Casimir bounds for Mn₁₀ as a supertetrahedron

Sites 1, 2, 3, 4 are Mn⁴⁺ (s = 3/2); sites 5…10 are Mn³⁺ (s = 2). H = Σ J Sᵢ·Sⱼ over 24 bonds (model values, cm⁻¹):
J = 20 on 1–5, 1–6, 1–7, 2–5, 2–8, 2–9, 3–6, 3–8, 3–10, 4–7, 4–9, 4–10
J = 10 on 5–6, 5–7, 5–8, 5–9, 6–7, 6–8, 6–10, 7–9, 7–10, 8–9, 8–10, 9–10
Bound E₀, the lowest of its 4,000,000 energies, by splitting H into solvable pieces.

Bounds are rounded outwards (lower ones down, upper ones up). Gaps, the slack and its shares come from the printed numbers.

If H is a sum of pieces, E₀ is at least the sum of their lowest eigenvalues. S(A) sums the spins on the sites A, so S(A)² = Σ s(s+1) + 2Σ Sᵢ·Sⱼ. Two such spins of sizes a and b, coupled to c (written a ⊗ b → c), have S(A)·S(B) = [c(c+1) − a(a+1) − b(b+1)]/2. Images are under the 24 symmetries generated by (2 3)(5 6)(9 10), (3 4)(6 7)(8 9) and (1 2)(6 8)(7 9).

Minimizing each bond, E₀ ≥ −12×20×(3/2)×(2 + 1) − 12×10×2×(2 + 1) = −1800. That would need S₅·S(1,2,6,7,8,9) = −2×4.5 − 4×6 = −33, below its minimum −24.

A star is a site with some of its neighbours. A linear program shares the couplings among stars:
  5 S₅·S(1,2,6,7,8,9) ≥ −5×2×(11 + 1) = −120 [6 images]
  15 S₁·S(5,6,7) ≥ −15×(3/2)×(6 + 1) = −157.5; likewise S₂·S(5,8,9), S₃·S(6,8,10) and S₄·S(7,9,10)
Pairs in several pieces get their full J: 15 + 5 = 20 on 1–5; 2×5 = 10 on 5–6 (and pairs equivalent by symmetry). So E₀ ≥ −6×120 − 4×157.5 = −1350. No weights do better: ⟨Sᵢ·Sⱼ⟩ = −3.5 on 1–5, 1–6, 1–7, 2–5, 2–8, 2–9, 3–6, 3–8, 3–10, 4–7, 4–9, 4–10; −4.25 on 5–6, 5–7, 5–8, 5–9, 6–7, 6–8, 6–10, 7–9, 7–10, 8–9, 8–10, 9–10 obeys all such inequalities at this energy. But it makes S(1,5,6,7)² = 21.75 + 2×(−3×3.5 − 3×4.25) = −24.75, below its minimum 0.75.

Adding triangles and tetrahedra:
  10 S₁·S(5,6,7) ≥ −10×(3/2)×(6 + 1) = −105; likewise S₂·S(5,8,9), S₃·S(6,8,10) and S₄·S(7,9,10)
  5 S(1,5,6,7)² ≥ 5×(1/2)×(3/2) = 3.75; likewise S(2,5,8,9)², S(3,6,8,10)² and S(4,7,9,10)²
Pairs in several pieces get their full J: 2×10 = 20 on 1–5 (and pairs equivalent by symmetry). Subtract the squares' s(s+1) terms, 20×3.75 + 60×6 = 435. So E₀ ≥ −4×105 + 4×3.75 − 435 = −840. Bicliques such as S(5,10)·S(6,7,8,9) gain nothing.

S(A)², S(B)² and S(A)·S(B) commute, so mixed pieces are solvable too, bonded or not:
  20 S₁·S(5,6,7) + 5 S(5,6,7)² is least at 3/2 ⊗ 3 → 3/2: 20×(−6) + 5×12 = −60 [4 images]
Subtract the squares' s(s+1) terms, 60×6 = 360. So E₀ ≥ −4×60 − 360 = −600.

Any state's mean energy bounds E₀ from above. A collinear state with 3, 4, 5, 7, 8 down frustrates 1–6, 2–9, 3–8, 4–7, 5–7, 5–8, 6–10, 9–10 and gives −8×60 − 8×40 + 4×40 + 4×60 = −400. In a coupled state Sᵢ acts as gᵢS(A) (projection theorem), with g = 1 at first. Joining A to B adds the energy K times the product S(A)·S(B), where K = Σ J gᵢgⱼ over the bonds between them:
  Align S(1,3) to 3: g = 1/2.
  Align S(2,4) to 3: g = 1/2.
  Align S(5,10) to 4: g = 1/2.
  Align S(7,8) to 4: g = 1/2.
  S(2,4) with S₉, 3 ⊗ 2 → 1: product (2 − 12 − 6)/2 = −8, K = 2×20×(1/2) = 20, energy −160; g scales by (12 − 8)/2 = 2 and −1.
  S(5,10) with S(7,8), 4 ⊗ 4 → 2: product (6 − 20 − 20)/2 = −17, K = 4×10×(1/2)×(1/2) = 10, energy −170; g scales by 1/2 and 1/2.
  S(2,4,9) with S(5,7,8,10), 1 ⊗ 2 → 1: product (2 − 2 − 6)/2 = −3, K = 4×20×(1/4) + 4×10×(−1)×(1/4) = 10, energy −30; g scales by (2 − 3)/2 = −1/2 and 3/2.
  S(1,3) with S₆, 3 ⊗ 2 → 1: product (2 − 12 − 6)/2 = −8, K = 2×20×(1/2) = 20, energy −160; g scales by (12 − 8)/2 = 2 and −1.
  S(1,3,6) with S(2,4,5,7,8,9,10), 1 ⊗ 1 → 0: product (0 − 2 − 2)/2 = −2, K = 4×20×(3/8) + 4×10×(−1)×(3/8) = 15, energy −30.
So E₀ ≤ −2×160 − 170 − 2×30 = −550, with S = 0.

method | certified E₀ | relative gap to −577.19
24 bonds | ≥ −1800.00 | 212%
+ 358 stars | ≥ −1350.00 | 134%
+ 24 triangles and tetrahedra | ≥ −840.00 | 46%
+ 66 bicliques | ≥ −840.00 | 46%
4 pieces as above | ≥ −600.00 | 4.0%
SDP, ⟨O†O⟩ ≥ 0 for O linear in the spins (5 moments, <0.1 s) | ≥ −660.01 | 14%
SDP, O quadratic (69 moments, 0.1 s) | ≥ −599.89 | 3.9%
collinear | ≤ −400.00 | 31%
coupled | ≤ −550.00 | 4.7%
matrix-product state (80 multiplets kept, S = 0, 3 s) | ≤ −577.19 | 0

Uncertified ⟨Sᵢ·Sⱼ⟩, averaged over images, in the matrix-product state (coupled state in brackets): −1.94 (−1.83) on 1–5, −0.92 (−0.92) on 5–6. The last split's slack, −577.19 + 600 = 22.81, divides among its pieces by how far their means in that state (from unrounded correlations) exceed their minima:
piece | mean | minimum | share with images
20 S₁·S(5,6,7) + 5 S(5,6,7)² | −54.3 | −60 | 100%